A ground-state bootstrap for a spin-½ chain with XYY, YXY and Z terms

Each site n ∈ ℤ has a spin ½, with Pauli matrices Xₙ, Yₙ, Zₙ, and

H = Σₙ [−XₙYₙ₊₁Yₙ₊₂ − YₙXₙ₊₁Yₙ₊₂ − Zₙ].

Without a trial state, bound ⟨ZₙZₙ₊₁⟩ and the energy per site, e, in every translation-invariant ground state.

Bounds are rounded outwards (lower ones down, upper ones up). Widths and percentages come from the printed bounds.

A ground state is stationary and no local operator A can lower its energy, so ⟨[H, A]⟩ = 0 and ⟨A†[H, A]⟩ ≥ 0. Here

[H, Xₙ] = 2i(−Yₙ + Xₙ₋₂Yₙ₋₁Zₙ + Yₙ₋₂Xₙ₋₁Zₙ + Xₙ₋₁ZₙYₙ₊₁ + ZₙXₙ₊₁Yₙ₊₂),
[H, Yₙ] = 2i(Xₙ − Yₙ₋₁ZₙYₙ₊₁ − ZₙYₙ₊₁Yₙ₊₂),
[H, Zₙ] = 2i(−Xₙ₋₂Yₙ₋₁Xₙ − Yₙ₋₂Xₙ₋₁Xₙ − Xₙ₋₁XₙYₙ₊₁ + Yₙ₋₁YₙYₙ₊₁ − XₙXₙ₊₁Yₙ₊₂ + YₙYₙ₊₁Yₙ₊₂).

A semidefinite program over locally translation-invariant density matrices on four spins gives only ⟨ZₙZₙ₊₁⟩ ≥ −1. Each line adds one equation, or the real part of one inequality, rescaled and with its strings translated to the origin. It was picked for its gain and brevity, from up to 12 violated ones tried at that step. Its value at the previous optimum and the program's new bound follow.
- A = X₁ + 2iY₁ + iY₁Z₂: ⟨2Z₁ + 2Z₁Z₂ + X₁X₂X₃ + 3X₁Y₂Y₃ + 4Y₁X₂Y₃⟩ ≥ 2 (was −2.00), and now ⟨ZₙZₙ₊₁⟩ ≥ −0.360.
- A = X₁ + 2iY₁ + X₁Z₂: ⟨2Z₁ + 2Z₁Z₂ + 9X₁Y₂Y₃ + 5Y₁X₂Y₃ − 4Y₁Y₂X₃ + 2X₁Y₂Y₃Z₄ + 2Y₁X₂Y₃Z₄⟩ ≥ 4 (was 2.61), and now ⟨ZₙZₙ₊₁⟩ ≥ −0.347.
- A = X₂ + 2Z₁X₂ + 2iZ₁Y₂: ⟨5Z₁ + 4Z₁Z₂ + 4X₁X₂X₃ + 22X₁Y₂Y₃ + 18Y₁X₂Y₃ − 4Y₁Y₂X₃ − 8X₁Y₂Y₃Z₄ − 8Y₁X₂Y₃Z₄ + 4Z₁Y₂X₃Y₄⟩ ≥ 8 (was 5.65), and now ⟨ZₙZₙ₊₁⟩ ≥ −0.336.
- A = Y₂ − iZ₁X₂ + Z₁Y₂: ⟨Z₁ + 2Z₁Z₂ + 4X₁Y₂Y₃ + 6Y₁X₂Y₃ − 2X₁Y₂Y₃Z₄ − 2Y₁X₂Y₃Z₄ + 2Z₁X₂Y₃Y₄⟩ ≥ 2 (was 1.40), and now ⟨ZₙZₙ₊₁⟩ ≥ −0.329.

Starting afresh from e ≤ 1.642:
- A = X₁X₂ + 2iY₁X₂ − Y₁Y₂: ⟨8Z₁ − 4Z₁Z₂ + 5X₁Y₂Y₃ + 6Y₁X₂Y₃ + Y₁Y₂X₃ − 2Z₁Y₂X₃Y₄⟩ ≥ 4 (was −14.33), and now e ≤ 0.090.
- A = 2X₂ + 2iY₂ + Z₁X₂: ⟨5Z₁ + 4Z₁Z₂ + 9X₁Y₂Y₃ + 15Y₁X₂Y₃ + 4Z₁Y₂X₃Y₄⟩ ≥ 8 (was −6.17), and now e ≤ −0.442.
- A = 2X₂ + 2iY₂ + iZ₁Y₂: ⟨5Z₁ + 4Z₁Z₂ + 4X₁X₂X₃ + 16X₁Y₂Y₃ + 10Y₁X₂Y₃ − 4Y₁Y₂X₃ + 4Z₁X₂Y₃Y₄⟩ ≥ 8 (was 2.78), and now e ≤ −0.509.
The short conditions tried left ⟨ZₙZₙ₊₁⟩ ≤ 1 almost or wholly unchanged.

The state may be averaged over complex conjugation and over the Pauli strings that commute with H, which settles many equations. With the remaining ones that fit the window (for single strings A within it), and the inequalities of all A on k adjacent spins, the bounds are as follows. Widths are those of e, relative to the estimate |e| ≈ 1.53628 from the trial state below.

spins | k | equations | ⟨ZₙZₙ₊₁⟩ | e | width / |e| | time
3 | 1 | 0 | −0.338 to 1 | −2.237 to −0.542 | 110% | 0.08 s
4 | 2 | 0 | −0.129 to 1 | −1.642 to −0.825 | 53% | 0.08 s
5 | 3 | 4 | 0.159 to 0.849 | −1.619 to −1.154 | 30% | 0.3 s
6 | 4 | 20 | 0.458 to 0.796 | −1.619 to −1.408 | 14% | 5 s

A matrix-product state of bond dimension 32 has ⟨ZₙZₙ₊₁⟩ = 0.7364 and proves e ≤ −1.53628. On six spins:

conditions | ⟨ZₙZₙ₊₁⟩
equations only | −1 to 1
equations, k = 1 | −0.301 to 0.898
equations, k = 2 | −0.065 to 0.840
equations, k = 3 | 0.271 to 0.808
equations, k = 4 | 0.458 to 0.796
e ≤ −1.53628 only | 0.451 to 0.871
equations, k = 4, e ≤ −1.53628 | 0.574 to 0.763

On six spins positivity alone gives e ≥ −1.619, and commutators add nothing to these digits. Without a trial state, the best bounds are 0.458 ≤ ⟨ZₙZₙ₊₁⟩ ≤ 0.796 and −1.619 ≤ e ≤ −1.408. They come from the first table's row for six spins. The programs' certificates are not printed.